¹²B in the p3/2–p1/2 shell model with a Gaussian force

¹²B is modelled as three protons and five neutrons outside an inert ⁴He core, in the finite basis of the orbits 0p3/2 and 0p1/2 at ε = 0 and 3 MeV. They interact only through the force v exp(−r₁₂²/(0.6 b)²), for oscillator orbitals of length b, with v = −72, −48, −12 and 30 MeV in triplet-even, singlet-even, triplet-odd and singlet-odd states. Bound the ground-state energy E, the lowest of 28 levels.

Bounds are rounded outwards (lower ones down, upper ones up). Gaps come from the printed numbers.

Diagonal elements of the interaction V, in MeV:
p3/2–p3/2, J = 0…3: −2.04, −1.68, −0.56, −2.19
p3/2–p1/2, J = 1, 2: −3.02, −2.19 (T = 0) and −0.11, −1.01 (T = 1)
p1/2–p1/2, J = 0, 1: −1.07, −1.73
Between J = 0 pairs in p3/2, p1/2, V ≈ [−2.04, −1.36; −1.36, −1.07].

Average over all determinants of protons (p3/2)³, neutrons (p3/2)⁴ (p1/2)¹. Pair counts times means of the unrounded V, isospin 0 then 1, are 7.5·(−2.040) + 13.5·(−0.807) for p3/2–p3/2 and 1.5·(−2.503) + 5.5·(−0.673) for p3/2–p1/2. With Σε = 3, this centroid gives E ≤ −30.65.

H is the sum over 28 pairs of V + (ε₁ + ε₂)/7, whose lowest eigenvalues, with their (J, T), are at least −4.231 (1, 0), −2.769 (0, 1), −2.195 (3, 0) and −1.767 (2, 0). So E ≥ 28·(−4.231) ≥ −118.47. By Yang's bound one pair state holds at most 8·6/(2·12) = 2 pairs, so filling the multiplets gives E ≥ 6·(−4.231) + 6·(−2.769) + 14·(−2.195) + 2·(−1.767) ≥ −76.27.

Minimizing ⟨H⟩ over two-body density matrices that obey necessary conditions gives a lower bound. Coupled to good angular momentum, the matrix has 15 entries, with ⟨T²⟩ ≥ 2. D, Q and G require ⟨O†O⟩ ≥ 0 for O = aa, a†a† and a†a, and T1 and T2 require ⟨O†O + OO†⟩ ≥ 0 for a†a†a† and a†a†a, in blocks labelled by the rank and isospin of O. Where a row's optimum clearly violates a block not yet imposed, one is named. The last row gives up isospin averaging, to fix exactly Z = 3 valence protons.
conditions | blocks, largest size | E ≥ | gap | violated eigenvalue | time
D | 6, 3 | −90.68 | 1301% | G(1, 0): −4.1 | 20 ms
DQ | 12, 3 | −40.90 | 198% | G(1, 0): −0.76 | 20 ms
DG | 14, 4 | −36.08 | 91% | Q(1, 0): −0.17 | 30 ms
DQG | 20, 4 | −34.66 | 59% | T2(1/2, 1/2): −0.081 | 20 ms
+T1 | 27, 5 | −34.49 | 55% | T2(3/2, 1/2): −0.044 | 50 ms
+T2 | 36, 17 | −34.38 | 53% | – | 80 ms
+sharp Z | 40, 33 | −32.18 | 4.2% | – | 0.2 s
From above, Hartree–Fock (90 ms) gives −30.88 and diagonalization (28 states, 10 ms) gives −31.99. So −32.18 ≤ E ≤ −31.99 MeV, with the lower bound from the +sharp Z row, whose own certificate isn't printed. Gaps to that upper bound are shares of 4.51 MeV, the depth of V's lowest eigenvalue.

In the trial state, the DQG certificate's squares make up its gap of 2.67 MeV (G 74%, Q 26%). Of its 8 G blocks, these matter most. Listed, from unrounded values, are the lowest eigenvalue at the DQ optimum, the MeV lost if the block is dropped, its squares' value in the trial state, and the main transitions in its leading square.
block | eigenvalue | loss | value | transitions
(1, 0) | −0.76 | 4.4 | 1.82 | 76% p1/2→p3/2, 12% p3/2→p3/2, 7% p3/2→p1/2
(2, 0) | −0.23 | 0.22 | 0.15 | 79% p1/2→p3/2, 20% p3/2→p1/2

The orbits' occupations (uncertified), and the number of pairs in the fullest J = 0 isotriplet, with I the total spin:
optimum | p3/2 | p1/2 | pairs | ⟨I²⟩
DQ | 6.03 | 1.97 | 4.78 | −13.8
DQG | 6.50 | 1.50 | 2.62 | 0.0
+T1 | 6.46 | 1.54 | 2.50 | 0.1
+T2 | 6.50 | 1.50 | 2.57 | 0.02
Hartree–Fock | 6.91 | 1.09 | 2.20 | 5.9
diagonalization | 6.64 | 1.36 | 2.11 | 2.0

Neighbouring nuclei, with the same H, have these two lower bounds and upper bound:
nucleus | DQG | +T2, proton number fixed exactly | E ≤
¹⁰B | −25.59 | −23.41 | −21.94
¹¹B | −30.82 | −29.25 | −28.41
¹²B | −34.66 | −32.18 | −31.99
Removing a neutron from ¹²B changes E by 2.74 to 3.77 MeV.